The first electron miniband of a nonpolar ZnO/MgZnO superlattice with five layers in 4.5 nm

At zero in-plane momentum, an electron's envelope u(z) has H = −(d/dz) p (d/dz) + V, with p = (38.1/m) meV nm² for a relative mass m. These model layers repeat without end:

layer | material | d (nm) | V (meV) | m
1 | Mg0.3Zn0.7O | 0.8 | 420 | 0.3
2 | ZnO | 1.2 | 0 | 0.24
3 | Mg0.1Zn0.9O | 1 | 140 | 0.26
4 | Mg0.3Zn0.7O | 0.5 | 420 | 0.3
5 | ZnO | 1 | 0 | 0.24

Enclose miniband 1 for all Bloch vectors, in meV.

All bounds are rounded outwards (lower ones down, upper ones up). Widths, gaps and percentages come from the printed bounds.

A free (Neumann) cut lets u jump, so it can only lower the levels. A hard (Dirichlet) one forces u = 0, and can only raise them. Neither leaves any dependence on the Bloch vector. Cutting all five interfaces leaves boxes with levels V + p(jπ/d)², from j = 0 if free and j = 1 if hard. Here p ≈ 127.00, 158.75, 146.54, 127.00, 158.75 and pπ²/d² ≈ 1958.5, 1088.1, 1446.3, 5013.8, 1566.8. Rounded outwards, the free levels start 0, 0 and the hard ones 1089, 1567.

Cutting through the middles of layers 1 and 4 leaves two wells.

between layers | lowest free levels ≥ | lowest hard levels ≤
1 and 4 | 122.6, 403.7 | 228.1, 802.7
4 and 1 | 148.5 | 538.2

Sorted, these put miniband 1 in [122.6, 228.1] and miniband 2 above 148.5, which doesn't separate them.

Each level is certified by a count. A layer's solution with end values u and w gives ⟨H − E⟩ = a(u² + w²) − 2buw, where q = √(|E − V|/p), a = pq cot qd and b = pq/sin qd (hyperbolic if E < V). Adding these forms gives an exact Schur complement, a cyclic matrix in which neighbouring interfaces couple by −b (the last by +b if u is antiperiodic). So the levels below E number Σ ⌊qd/π⌋, over layers with E > V, plus that matrix's negative pivots (Wittrick–Williams).

By Floquet theory the bottom of miniband 1 is the first periodic level. At E = 130.5, with p and q unrounded in the later columns:

layer | E − V | q | qd | a | b
1 | −289.5 | 1.5098 | 1.208 | 229.352 | 125.841
2 | 130.5 | 0.9067 | 1.088 | 75.445 | 162.508
3 | −9.5 | 0.2546 | 0.255 | 149.692 | 144.967
4 | −289.5 | 1.5098 | 0.755 | 300.511 | 231.388
5 | 130.5 | 0.9067 | 0.907 | 112.663 | 182.783

From the interface before layer 1, the diagonal is 342.015, 304.797, 225.137, 450.203, 413.174 and the corner entry −182.783. These rounded entries have pivots 342, 258, 123, 279, 0.29, of the same signs as the exact ones, so the count is 0 + 0 = 0 and the bottom is above 130.5.

The top of miniband 1 is the first antiperiodic level. At E = 170.2:

layer | E − V | q | qd | a | b
1 | −249.8 | 1.4025 | 1.122 | 220.37 | 129.76
2 | 170.2 | 1.0354 | 1.243 | 55.99 | 173.65
3 | 30.2 | 0.4540 | 0.454 | 136.33 | 151.70
4 | −249.8 | 1.4025 | 0.701 | 294.33 | 234.32
5 | 170.2 | 1.0354 | 1.035 | 97.50 | 191.12

From the interface before layer 1, the diagonal is 317.87, 276.36, 192.32, 430.66, 391.83 and the corner entry 191.12. These rounded entries have pivots 318, 223, 57.3, 29.3, −0.76, of the same signs as the exact ones, so the count is 0 + 1 = 1 and the top is below 170.2.

Bisecting on the same count gives the levels for each choice of cut:

cut at | bottom ≥ | top ≤ | excess over the last row's width | time
every interface | 0 | 1089 | 2647% | –
every barrier | 122.6 | 228.1 | 166% | 0.2 s
middle of layer 1 only | 127.2 | 184.7 | 45% | 74 ms on average
middle of layer 2 only | 118 | 232 | 188% | –
middle of layer 3 only | 111 | 215 | 162% | –
middle of layer 4 only | 130.5 | 177.2 | 18% | –
middle of layer 5 only | 130.51 | 170.19 | 0.076% | –
no cut | 130.54 | 170.19 | – | 58 ms

The free cut in layer 1 loses about 3.3 at the bottom. Adding γu² just after it and subtracting γu² just before it changes nothing in the uncut crystal, but makes the bound 129.63 at γ = 19, 130.54 at γ = 38 and 125.46 at γ = 77 meV nm. These γ are chosen from the uncut crystal's edge state, as about half, once and twice its p(du/dz)/u ≈ 38.4 there.

With no cut, the bottom is also at most 130.55 and the top at least 170.18, so the width lies in [39.63, 39.65]. Miniband 2 starts in [233.81, 233.82], so the gap above lies in [63.62, 63.64].